How strongly can an electron–hole liquid bind?

Electrons of charge −1 and principal masses 1, 1 and 5 neutralize holes of charge 1 and mass 10, in three dimensions, with Coulomb forces, in Hartree units. Both are fermions, whose numbers of flavours (spins and valleys, electrons first) are (1, 8), (2, 1), (2, 2), (6, 8) or (12, 8). We bound e, the least energy per hole over all numbers of particles.

The ratios of lower to upper bounds come from the printed numbers, and are rounded up.

Freeze one species, and let the other, with ν flavours and density ρ, move among them. By the Lieb–Thirring inequality its kinetic energy is at least K∫ρ^(5/3), with K = 0.3(6π²/(1.456ν))^(2/3)/m, where the geometric mean mass m is 1.71 for electrons and 10 for holes. Each step is rounded to the safe side.

Baxter's inequality bounds the whole Coulomb energy by −pΣ1/Dᵢ, Dᵢ being a moving particle's distance to the nearest frozen one, and p = 3. Add and subtract μ for each moving particle. Minimizing over ρ, the well (p/r − μ)₊ around each frozen particle costs at most w/√μ, with w = (π²/2)(0.6/K)^(3/2)p³. So e ≥ −μ − w/√μ.

Flavours | (1, 8) | (2, 1) | (2, 2) | (6, 8) | (12, 8)
electrons move: K | 2.074 | 1.307 | 1.307 | 0.6283 | 0.3958
w | 20.74 | 41.45 | 41.45 | 124.4 | 248.7
best μ | 4.76 | 7.55 | 7.55 | 15.7 | 24.9
e ≥ | −14.3 | −22.7 | −22.7 | −47.1 | −74.8
holes move: K | 0.08869 | 0.3547 | 0.2235 | 0.08869 | 0.08869
w | 2345 | 293.2 | 586.1 | 2345 | 2345
best μ | 111 | 27.8 | 44.1 | 111 | 111
e ≥ | −334 | −83.5 | −133 | −334 | −334

Thomas–Fermi theory keeps the screening. By Teller's theorem its molecules lie above their separate atoms. For an atom of charge z, any screened potential zχ(br)/r with χ(0) = 1 gives E ≥ −1.6π(0.6/K)^(3/2)z^(5/2)I/√b − z²bJ/2, with I = ∫χ^(5/2)dy/√y and J = ∫χ′²dy. The best b turns that into −cz^(7/3)/K.

χ(y) | I, a Beta function | J | c ≤
(1 − y)⁶, cut at 1 | B(1/2, 16) = 0.4466 | 36/11 | 2.291
(1 − y)⁸, cut at 1 | B(1/2, 21) = 0.3891 | 64/15 | 2.283
(1 + y)^(−4) | B(1/2, 19/2) = 0.5827 | 16/9 | 2.232
(1 + y)^(−9/2) | B(1/2, 43/4) = 0.5469 | 81/40 | 2.235

By the Lieb–Oxford inequality, exchange and correlation gain at most 1.64∫ρ^(4/3). A share x of the kinetic energy caps that at 1.64²/(4xK) for each moving particle. So e ≥ −a/(1 − x) − s/x, which at best is −(√a + √s)², with the atoms' a = 2.232/K and s = 0.6724/K. Finally, split H = (T₁ + θV) + (T₂ + (1 − θ)V) to use both kinetic energies. Bounds −A and −B go with the coupling's square, so e ≥ −θ²A − (1 − θ)²B, or −AB/(A + B) at best.

Flavours | (1, 8) | (2, 1) | (2, 2) | (6, 8) | (12, 8)
electrons move: a | 1.077 | 1.708 | 1.708 | 3.553 | 5.640
s | 0.3243 | 0.5145 | 0.5145 | 1.071 | 1.699
e ≥ | −2.59 | −4.10 | −4.10 | −8.53 | −13.6
holes move: a | 25.17 | 6.293 | 9.987 | 25.17 | 25.17
s | 7.582 | 1.896 | 3.009 | 7.582 | 7.582
e ≥ | −60.4 | −15.1 | −24.0 | −60.4 | −60.4
electrons' θ, by Teller | 0.96 | 0.79 | 0.85 | 0.88 | 0.82
e ≥, both, by Baxter | −13.8 | −17.9 | −19.4 | −41.3 | −61.2
e ≥, both, by Teller | −2.49 | −3.23 | −3.51 | −7.48 | −11.2

From above, distant excitons with a spherical 1s orbital and the direction-averaged reduced mass 1.2 give e ≤ −0.6000. Fermi seas at hole density n give tn^(2/3) − un^(1/3), or −u²/(4t) at best.

Flavours | (1, 8) | (2, 1) | (2, 2) | (6, 8) | (12, 8)
t, kinetic | 2.780 | 2.135 | 1.967 | 0.9212 | 0.6225
u, exchange | 1.346 | 1.629 | 1.437 | 0.9500 | 0.8500
e ≤, seas | −0.162 | −0.310 | −0.262 | −0.244 | −0.290
best lower/best upper | 4.15 | 5.39 | 5.85 | 12.5 | 18.7

So the matter is stable, and its binding is known to within a factor that runs from 4.15 to 18.7.